Six-state clock model on the triangular lattice, with J₁ and J₂

The infinite triangular lattice consists of the integer points (x, y), with metric R² = x² + xy + y². Each site has an angle φ that is a multiple of 60°, and H = Σ 2J cos(φᵢ − φⱼ), counting each pair once, with couplings labelled by symmetry class.

class | R² | example | pairs per site
1 | 1 | (0,0) to (1,0) | 3
2 | 3 | (0,0) to (1,1) | 3

Bound the ground-state energy per site, E₀, for (J₁, J₂) = (1, 1) and (−2, 1).

With spatial averages C = ⟨2cos(φᵢ − φⱼ)⟩, the energy per site is E = 3J₁C₁ + 3J₂C₂. An inequality that holds in every state of a small cluster can be averaged over all the cluster's symmetry images. That makes it a linear constraint on these moments in any configuration, periodic or not. Below, a, b, c, … are the values on a cluster's sites, in order, and brackets give the classes of their pairs. Each step adds a constraint that the last optimum violates, and minimizes E again. The steps were picked from a wider search, with the final certificate known.

For (1, 1), E = 3C₁ + 3C₂. Term by term, E ≥ −12 at the moments (C₁, C₂) = (−2, −2).
On the equilateral triangle a (2,0), b (0,1), c (1,2) [all pairs in class 2], with [ab] for 2cos(a − b), [ab] + [ac] + [bc] ≥ −3 in all 6³ states, so L₁ = 1 + C₂ ≥ 0. It was −1 at the last optimum; now linear programming gives E ≥ −9 at (−2, −1).
On the equilateral triangle a (0,0), b (1,0), c (0,1) [all pairs in class 1], [ab] + [ac] + [bc] ≥ −3 in all 6³ states, so L₂ = 1 + C₁ ≥ 0. It was −1; now E ≥ −6 at (−1, −1).
On the centred triangle a (1,−1), b (−1,0), c (0,0), d (0,1) [ac, bc, cd in class 1; ab, ad, bd in 2], 2[ab] + [ac] + 2[ad] + [bc] + 2[bd] + [cd] ≥ −6 in all 6⁴ states, so L₃ = 2 + C₁ + 2C₂ ≥ 0. It was −1; now E ≥ −9/2 at (−1, −1/2).
On the rhombus a (0,0), b (1,0), c (0,1), d (1,1) [ab, ac, bc, bd, cd in 1; ad in 2], 3[ab] + 3[ac] + 2[ad] + 4[bc] + 3[bd] + 3[cd] ≥ −12 in all 6⁴ states, so L₄ = 6 + 8C₁ + C₂ ≥ 0. It was −5/2; now E ≥ −4 at (−2/3, −2/3).
The certificate is E + 4 = (7/5)L₃ + (1/5)L₄, in which no term is negative. From above, a search of periodic cells suggests φ = 240° where y ≡ 0 mod 2; otherwise φ = 60° (2-site cell). Per cell 2cos(φᵢ − φⱼ) sums to −4 over 6 and −4 over 6 pairs, which matches the optimum, so E₀ = −4.
Relative to the ordering energy (a uniformly random configuration’s energy minus this one’s), 4, the gap went 200%, 125%, 50%, 13%, 0, and dropping one constraint reopens it to 22% (L₃) or 13% (L₄). For general couplings the multipliers are (8J₂ − J₁)/5 on L₃ and (2J₁ − J₂)/5 on L₄. Varying J₂ alone, the proof holds for 1/8 ≤ J₂ ≤ 2. Below 1/8 the structure is beaten by φ = 300° where x − y ≡ 0 mod 3; φ = 180° for 1; otherwise φ = 60° (3-site √3×√3 cell), with moments (−1, 2).

For (−2, 1), E = −6C₁ + 3C₂. With L₁ to L₄, E ≥ −15 at (2, −1).
On (0,0), (1,0), (1,1) [ab, bc in 1; ac in 2], −3[ab] + 2[ac] − 3[bc] ≥ −8 in all 6³ states, so L₅ = 4 − 3C₁ + C₂ ≥ 0. It was −3; now E ≥ −9 at (1, −1).
On the sites of L₃, 2[ab] − 3[ac] + 2[ad] − 3[bc] + 2[bd] − 3[cd] ≥ −10 in all 6⁴ states, so L₆ = 10 − 9C₁ + 6C₂ ≥ 0. It was −5; now E ≥ −22/3 at (14/9, 2/3).
On the sites of L₄, −3[ab] − 3[ac] + 4[ad] + 2[bc] − 3[bd] − 3[cd] ≥ −12 in all 6⁴ states, so L₇ = 6 − 5C₁ + 2C₂ ≥ 0. It was −4/9; now E ≥ −7 at (4/3, 1/3).
The certificate is E + 7 = (1/4)L₆ + (3/4)L₇. Take φ = 300° where y ≡ 0 mod 6; φ = 240° for 5; φ = 180° for 4; φ = 120° for 3; φ = 60° for 2; otherwise φ = 0° (6-site cell). Per cell 2cos(φᵢ − φⱼ) sums to 24 over 18 and 6 over 18 pairs, which matches the optimum, so E₀ = −7.
Relative to the ordering energy, 7, the gap went 114%, 29%, 4.8%, 0, and dropping one constraint reopens it to 11% (L₆) or 4.8% (L₇). The simpler choice of φ = 0° everywhere has moments (2, 2), so the certificate's nonzero term is L₆ = 4, and it lies (1/4)·4 = 1 above the lower bound.

The searches whose results were kept took 0.1 s.